Gap at charge neutrality of a Dirac cone in a square superlattice with plane group p4gm

In the infinite plane, H = σ·p + U + mσz with p = −i∇ and

U = −0.6 C₂
m = 0.3 − C₁
C₁ = sin 2x sin y − sin x sin 2y
C₂ = cos 3x cos y + cos x cos 3y

The coordinates are the phases of the reciprocal basis vectors b₁ and b₂, the second anticlockwise of the first, and energies are in units of ħ|b₁| times the cone's velocity. Reciprocal vectors G = (h, j) have integer entries, and |G|² = h² + j². Number the bands in order as …, −1, 1, …, continuing from the bare cones. Bound Δ = min E₁(k) − max E₋₁(k).

Bounds, including those on ‖W‖ and |k| below, are rounded outwards (lower ones down, upper ones up). Percentages and bounds on Δ come from the printed numbers.

Subdivision bounds the two entries of W = U + mσz: −1.92 ≤ 0.3 − C₁ − 0.6 C₂ ≤ 1.51 and −2.52 ≤ −0.3 + C₁ − 0.6 C₂ ≤ 0.91. So ‖W‖ ≤ 2.52.

H has no lowest level, so a truncated matrix A gives no bound by itself. In the window |E| < 0.79, and for |k| ≤ 0.708, an omitted wave keeps a margin d = |G| − 0.708 − 2.52 − 0.79. If every d is positive, the omitted block of H − E has an inverse between ±1/d, even while W is being switched on. So by the Schur complement, with N states kept, bands −1 and 1 lie between levels N/2 and N/2 + 1 of A − R and the same levels of A + R, where R = Σ W|p⟩⟨p|W/d over the omitted states. A bound counts only if it falls inside the window. Where a coarse search puts the edges:

states | least d | E₋₁ at Γ, in A | certified | E₁ at Γ, in A | certified
18 | (√4 − 0.708) − 3.31 ≈ −2.02 | −0.3000 | no bound | 0.3000 | no bound
42 | (√8 − 0.708) − 3.31 ≈ −1.19 | −0.2494 | no bound | 0.2463 | no bound
90 | (√16 − 0.708) − 3.31 ≈ −0.02 | −0.2190 | no bound | 0.2652 | no bound
162 | (√26 − 0.708) − 3.31 ≈ 1.08 | −0.2224 | [−0.2248, −0.2200] | 0.2660 | [0.2646, 0.2674]
274 | (√45 − 0.708) − 3.31 ≈ 2.69 | −0.22193 | [−0.22197, −0.22190] | 0.26604 | [0.26600, 0.26608]

In A, E₋₁ is too low with 18, 42 or 162 states and too high with 90 states, and E₁ is too low with 42 or 90 states and too high with 18 states. The lattice's symmetries, with the spin turned to match and time reversed for each reflection, leave 1/8 of the zone, a triangle with corners Γ = (0, 0), X = (1/2, 0) and M = (1/2, 1/2).

k | bare cones | E₋₁ | E₁
Γ | 0, 0 | [−0.222, −0.221] | [0.266, 0.267]
X | −0.50, 0.50 | [−0.485, −0.483] | [0.530, 0.531]
M | −0.71, 0.71 | [−0.624, −0.623] | [0.678, 0.680]

A is affine in k. On a triangle, the top Ritz value of A + R in the centre's states up to band −1 is convex, and so greatest at a corner. Six triangles give E₋₁ ≤ −0.214:

corners | top Ritz value there
Γ, (1/8, 0), (1/16, 1/16) | −0.214, −0.239, −0.231
(1/16, 1/16), (1/8, 0), (1/8, 1/8) | −0.232, −0.239, −0.263
(1/8, 0), (1/4, 0), (1/8, 1/8) | −0.242, −0.300, −0.256
(1/8, 1/8), (1/4, 0), (1/4, 1/4) | −0.262, −0.287, −0.363
(1/4, 0), X, (1/4, 1/4) | −0.299, −0.465, −0.340
(1/4, 1/4), X, M | −0.363, −0.426, −0.585

For E₁, add to A − R a large multiple of the projector on the centre's states up to band −1. By its rank, the least eigenvalue is still at most the level that bounds E₁. That is concave, and so least at a corner. Six triangles give E₁ ≥ 0.258:

corners | least eigenvalue there
Γ, (1/8, 0), (1/16, 1/16) | 0.258, 0.284, 0.275
(1/16, 1/16), (1/8, 0), (1/8, 1/8) | 0.276, 0.284, 0.307
(1/8, 0), (1/4, 0), (1/8, 1/8) | 0.286, 0.344, 0.300
(1/8, 1/8), (1/4, 0), (1/4, 1/4) | 0.306, 0.331, 0.408
(1/4, 0), X, (1/4, 1/4) | 0.344, 0.511, 0.385
(1/4, 1/4), X, M | 0.408, 0.472, 0.638

Conversely, E₋₁ ≥ −0.22197 at Γ and E₁ ≤ 0.26608 there too, so Δ ≤ 0.48805. The slack is the distance to that, as a share of its size. Now bisect the worst cell repeatedly, each half keeping its parent's bound if that is better.

triangles | max E₋₁ ≤ | min E₁ ≥ | Δ ≥ | slack | time
6 + 6 | −0.214 | 0.258 | 0.472 | 3.3% | 1.9 s
24 + 24 | −0.22190 | 0.26600 | 0.48790 | 0.031% | 8.0 s

So 0.48790 ≤ Δ ≤ 0.48805. Discarding the cells whose bounds rule them out puts the maximum within 0.012 of Γ and the minimum within 0.012 of Γ, up to symmetry.